Weighted clusters for the spin-1/2 XY model in a field on the J₁–J₂ square lattice, J = (1, 0.8), Δ = 0, h = 1.5

Spins 1/2 sit on the infinite J₁–J₂ square lattice. Its 2D cell has one site (A), and A(1,0) is A shifted by (1,0) cells. Each cell's four bonds form two symmetry classes:
class 1, J₁ = 1: A–A(1,0), A–A(0,1) (first neighbours, making a connected net)
class 2, J₂ = 0.8: A–A(1,1), A–A(1,−1) (second neighbours, making separate nets)
H = Σ J (SˣᵢSˣⱼ + SʸᵢSʸⱼ + Δ SᶻᵢSᶻⱼ) − h Σ Sᶻᵢ counts each bond once, with Δ = 0, h = 1.5 and ħ = 1. Bound the ground-state energy per site, e.

Bounds are rounded outwards (lower ones down, upper ones up), and a tiny safety margin can shift even round values. Gaps and percentages come from the printed numbers.

Let t₁, t₂ be the means of ⟨SˣSˣ + SʸSʸ⟩ over each class, z₁, z₂ those of ⟨SᶻSᶻ⟩ over each class and m that of ⟨Sᶻ⟩ over the sites. Then e = 2t₁ + 1.6 t₂ − 1.5 m. Let each bond take the field (5/24)|J| from each end. One bond splits by its total Sᶻ, with levels −0.5, 0.5, −5/24, 5/24 in class 1; −0.4, 0.4, −1/6, 1/6 in class 2. Term by term, e ≥ −2 × 0.5 − 2 × 0.4 = −1.8000.

Any state bounds e from above. These repeat a unit along the given cell vectors, perhaps with commuting or disjoint gates on top, so that interval arithmetic can evaluate them on the infinite lattice.
optimized unit | repeated by | e ≤
two unentangled spins | (1,0) (0,2) | −0.7515
two spins with 8 commuting gates exp(−iθSᶻSᶻ), one a bond, in local axes | (1,0) (0,2) | −0.7523
one 16-site cluster | (3,2) (2,−4) | −0.7521
one 16-site cluster joined by three 4-site gates | (3,2) (2,−4) | −0.7523

For Anderson's cluster bound, spread one cell's total couplings, 2 for t₁, 1.6 for t₂, 0 for z₁, 0 for z₂ and −1.5 for m, over the matching terms in a cluster, to make an operator W. Averaged over its symmetry copies, ⟨W⟩ = e in the ground state, so e ≥ λ for its lowest eigenvalue λ. The weights can be tuned, and other terms added with weights that cancel over equivalent places, since neither changes that average. These are six of 50 clusters tried with tuned weights, each the best trade-off of bound and simplicity in its size range, except V, picked as a weaker contrast:
I, a tetrahedron with one of its twelve neighbours: A, A(1,0), A(0,−1), A(1,−1), A(−1,−2)
II, a triangle with four of its twelve neighbours: A, A(1,0), A(0,−1), A(1,−1), A(−1,1), A(2,0), A(0,−2)
III, a class-2 bond with four of its twelve neighbours and two further sites: A, A(1,1), A(1,0), A(0,1), A(−1,−1), A(2,2), A(−2,−2), A(3,3)
IV, a class-2 bond with eight of its twelve neighbours and two further sites: A, A(1,1), A(1,0), A(0,1), A(−1,−1), A(2,2), A(2,−1), A(−1,2), A(−1,0), A(0,−1), A(2,1), A(1,2)
V, a class-2 square with eight of its 17 neighbours: A, A(1,1), A(2,0), A(1,−1), A(0,1), A(0,−1), A(2,1), A(2,−1), A(−1,0), A(3,0), A(1,2), A(1,−2)
VI, A with its eight neighbours and four further sites: A, A(1,0), A(−1,0), A(0,1), A(0,−1), A(1,1), A(1,−1), A(−1,1), A(−1,−1), A(2,0), A(−2,0), A(0,2), A(0,−2)

The table has certified lower bounds on e, with the number of free weights in brackets. The gap is from a row's best bound to the best trial state's energy, relative to that energy's magnitude, 0.7523.
cluster | sites | bonds by class | equal weights | tuned weights | added pair terms | added three-site terms | gap | seconds
I | 5 | 4+3 | −0.8470 | −0.7834 (9) | none free | −0.7834 (17) | 4.1% | 0.2
II | 7 | 6+5 | −0.8489 | −0.7701 (14) | −0.7701 (18) | −0.7701 (47) | 2.4% | 0.7
III | 8 | 4+6 | −1.0391 | −0.7667 (9) | −0.7667 (13) | −0.7667 (34) | 1.9% | 1
IV | 12 | 12+12 | −0.8065 | −0.7626 (18) | −0.7626 (32) | −0.7626 (160) | 1.4% | 4
V | 12 | 12+12 | −0.8096 | −0.7994 (6) | −0.7626 (12) | −0.7626 (54) | 1.4% | 3
VI | 13 | 16+16 | −0.7855 | −0.7612 (11) | −0.7612 (19) | not run | 1.2% | 3
On VI, tuned weights close 73% of the gap from −0.7855 and added pair terms none.

Number the sites of III from 1 to 8. Each row's terms share its weight evenly.
for | terms | equal weight | mean in a ground state of that W | tuned weight
t₁ | 1–3, 1–4, 2–3, 2–4 | 2 | −0.302 | 2
t₂ | 1–2 | 4/15 | 0.192 | 0.583
t₂ | 1–5, 2–6 | 8/15 | −0.246 | 0.256
t₂ | 3–4 | 4/15 | 0.203 | 0.54
t₂ | 5–7, 6–8 | 8/15 | −0.064 | 0.221
z₁ | 1–3, 1–4, 2–3, 2–4 | 0 | −0.096 | 0
z₂ | 1–2 | 0 | 0.027 | −0.035
z₂ | 1–5, 2–6 | 0 | −0.048 | −0.036
z₂ | 3–4 | 0 | 0.047 | −0.025
z₂ | 5–7, 6–8 | 0 | 0.165 | 0.096
m | 1, 2 | −0.375 | 0.030 | −0.625
m | 3, 4 | −0.375 | 0.140 | −0.515
m | 5, 6 | −0.375 | 0.360 | −0.235
m | 7, 8 | −0.375 | 0.470 | −0.125
Equal weights let t₂ be −0.246 on 1–5 but 0.203 on the equivalent 3–4. Tuning gives these two terms the weights 0.13 and 0.54, and both means become −0.167 in a mixture of the tuned W's lowest states. For total Sᶻ = 1, 2, 3, 4, W's lowest levels are −0.7618, −0.7667, −0.7667, −0.7500, and no other sector goes below the least of them. With these rounded weights, interval Cholesky factorization proves W ≥ −0.7667, so e ≥ −0.7667.

The best lower bound is the table's entry for VI with tuned weights, whose certificate isn't printed. So −0.7612 ≤ e ≤ −0.7523. Diagonalizing 16 sites with periods (4,0) (0,4) gives an uncertified −0.7625, which the lower bound rules out for the infinite lattice.
uncertified mean | optimum of cluster VI | best trial state | difference × coefficient in e
t₁ | 0.0000 | −0.0005 | −0.0010
t₂ | −0.1111 | −0.0442 | 0.1070
z₁ | 0.1512 | 0.2059 | 0.0000
z₂ | 0.1389 | 0.2053 | 0.0000
m | 0.3889 | 0.4538 | −0.0974
The last column adds up to 0.0086, which differs from cluster VI's gap of 0.0089 owing to rounding.

Retuning cluster IV, without added terms, at other values of h gives these bounds, beside some of its uncertified means:
h | e ≥ | m
0 | −0.5115 | 0.00
0.5 | −0.5335 | 0.10
1 | −0.6125 | 0.22
2 | −1.0001 | 0.50
2.5 | −1.2501 | 0.50
3.5 | −1.7501 | 0.50
Used as a trial state at another h, the original ground state has energy e + (−m)(h − 1.5), which can't be below that row's bound. Since e ≤ −0.7523, h = 2 gives m ≤ (−1.0001 + 0.7523)/(−0.5) ≤ 0.496 and h = 1 gives m ≥ (−0.6125 + 0.7523)/0.5 ≥ 0.279.